Relaxation rate of a kinetically constrained three-state chain

In equilibrium the sites of an infinite chain independently hold 0, 1 or 2, with probabilities 1/3, 1/3 and 1/3. Site i is redrawn at rate 1 in the surroundings 0·0, 0·1, 1·0, 1·1, 1·2, 2·1 and at rate 2 in the surroundings 2·2 (the dot is site i), and is frozen otherwise. Bound the generator's gap Δ.

All bounds are rounded outwards (lower ones down, upper ones up). The percentage width comes from the printed bounds.

Minus the generator is H = Σhᵢ, where hᵢ = g(1 − average over site i), and the rate g depends on the context, which is written with a dot for that site. A site with 1 on its right is always mobile, so that string can spread to free any site, and only constants are invariant.

On 2 free sites (in parentheses) between fixed ones, the slowest blocks of H are
0(00,01,02,10,11,12,20,21)0: [[4,−1,−1,−1,0,0,−1,0], [−1,4,−1,0,−1,0,0,−1], [−1,−1,2,0,0,0,0,0], [−1,0,0,4,−1,−1,−1,0], [0,−1,0,−1,4,−1,0,−1], [0,0,0,−1,−1,2,0,0], [−1,0,0,−1,0,0,2,0], [0,−1,0,0,−1,0,0,2]]/3, characteristic polynomial x(3x − 2)(3x − 4)(x − 2)(3x² − 6x + 2)², eigenvalues 0, (3 − √3)/3 (×2), 2/3, 4/3, (3 + √3)/3 (×2), …
0(00,01,02,10,11,12,20,21,22)1 (and 1 more with this spectrum): [[4,−1,−1,−1,0,0,−1,0,0], [−1,4,−1,0,−1,0,0,−1,0], [−1,−1,2,0,0,0,0,0,0], [−1,0,0,4,−1,−1,−1,0,0], [0,−1,0,−1,4,−1,0,−1,0], [0,0,0,−1,−1,2,0,0,0], [−1,0,0,−1,0,0,4,−1,−1], [0,−1,0,0,−1,0,−1,4,−1], [0,0,0,0,0,0,−1,−1,2]]/3, characteristic polynomial x(x − 1)²(x − 2)²(3x² − 6x + 2)², eigenvalues 0, (3 − √3)/3 (×2), 1 (×2), (3 + √3)/3 (×2), 2 (×2)

A short certificate, checked exactly, is M = 0.29{h₁,h₂} + 0.43{h₂,h₃} + 0.28{h₃,h₄} + 0.5{h₁,h₃} + 0.5{h₂,h₄} + {h₁,h₄} + ΣᵢΣ_P aᵢ(P) g(P) Pᵢ ≥ 0, where h = Σg(P) P, with one projector P for each context:
context | g | a₁, a₂, a₃, a₄ | g − Σa
0·0 | 1 | 0.14, 0.35, 0.35, 0.13 | 0.03
0·1 | 1 | 0.13, 0.38, 0.34, 0.12 | 0.03
1·0 | 1 | 0.12, 0.34, 0.38, 0.13 | 0.03
1·1 | 1 | 0.1, 0.35, 0.4, 0.12 | 0.03
1·2 | 1 | 0.15, 0.33, 0.4, 0.09 | 0.03
2·1 | 1 | 0.14, 0.38, 0.33, 0.12 | 0.03
2·2 | 2 | 0.27, 0.7, 0.7, 0.3 | 0.03
The anticommutators have total weight 1 at each distance up to 3, as in H², and farther terms commute and have products ≥ 0. So the translates of M add up to at most H² − 0.03H, and Δ ≥ 0.03.

Upper bounds. A test function Σₓe^(ikx)uₓ gives Δ ≤ f/S, its Dirichlet form over its variance, per site. Below, [w] is 1 where the string w occurs and 0 elsewhere. For u = [002] at k = π, f sums probability × rate × |change|² over one direction of each move that contributes: 0(1→0)02 1/81 × 1/3 × 1; 00(2→0)00 1/243 × 1/3 × 1; 00(2→0)01 1/243 × 1/3 × 1; 00(2→0)1 1/81 × 1/3 × 1; 00(2→1)0 1/81 × 1/3 × 1; 00(2→1)1 1/81 × 1/3 × 1; 10(2→0)02 1/243 × 1/3 × 1; 20(2→0)02 1/243 × 1/3 × 1; 1(1→0)02 1/81 × 1/3 × 1; 1(2→0)02 1/81 × 1/3 × 1. S is the Fourier sum of the covariances at all distances. The best few distinct bounds from each length of string, with k the best multiple of π/2 or π/3 for each u:
u | mean | covariance at distance 0, 1, … | k | S | f | Δ ≤
[0] | 1/3 | 2/9 | 0 | 2/9 | 16/81 | 8/9
[00] | 1/9 | 8/81, 2/81 | 0 | 4/27 | 4/27 | 1
[01] | 1/9 | 8/81, −1/81 | π | 10/81 | 4/27 | 6/5
[002] | 1/27 | 26/729, −1/729, −1/729 | π | 26/729 | 22/729 | 11/13
[022] | 1/27 | 26/729, −1/729, −1/729 | π | 26/729 | 32/729 | 16/13
Optimizing u on 1, 2, 3, 4, 5 sites (2, 6, 18, 54, 162 parameters, 0.1 s) gives Δ ≤ 8/9, 0.667, 0.424, 0.355, 0.325 at k = 0, π, π, π, π.

Lower bounds. Let εₘ be the least nonzero level of m consecutive terms with the worst fixed boundary. Terms more than 1 apart commute, so their products are ≥ 0, and ‖h‖ ≤ 2. Squaring the block and adding its translates, as Knabe did, then gives Δ ≥ (mεₘ − 2)/(m − 1), which no length below makes positive. More flexibly, a semidefinite program makes Σᵢⱼhᵢhⱼ/(m − |i − j|) − γΣhᵢ/m + Y⊗1 − 1⊗Y ≥ 0 on the block, where Y acts on the excited states of m − 1 terms, within each class of strings that they connect. Over all translates Y cancels and only distant products are missing, so H² ≥ γH and Δ ≥ γ.
m | largest matrix | εₘ ≥ | that boundary | unknowns in Y | γ | seconds
2 | 9 | 0.4226 | 0…0 | 21 | fails (≈ −0.20) | 0.02
3 | 27 | 0.2049 | 0…2 | 292 | fails (≈ −0.011) | 0.09
4 | 81 | 0.1981 | 2…2 | 3057 | 0.0935 | 7
5 | 243 | 0.1690 | 2…2 | – | not run | 0.2

What mattered at m = 4. Each version of that inequality is limited by a worst block state (uncertified), whose products at distance 0, 1, … add up to about the best γ, in units of its energy. With Y = 0 it has 14, 36, 36, 14% of its energy on successive terms, whereas Y forces equal shares.
version | % of its energy in the leading contexts | products by distance | γ
Y = 0 | 1·2: 22, 2·1: 22, 0·0: 19, 2·2: 19, the rest: 18 | 1.188, −1.336, 0.059, 0.008 | none
no products beyond distance 1 | 0·0: 22, 0·1: 16, 1·0: 16, 2·2: 16, the rest: 30 | 1.155, −1.190 | none
full | 0·0: 24, 0·1: 17, 1·0: 17, 2·2: 15, the rest: 27 | 1.1508, −1.1100, 0.0426, 0.0102 | 0.0935

So 0.0935 ≤ Δ ≤ 0.325, a width of 71% of the upper bound.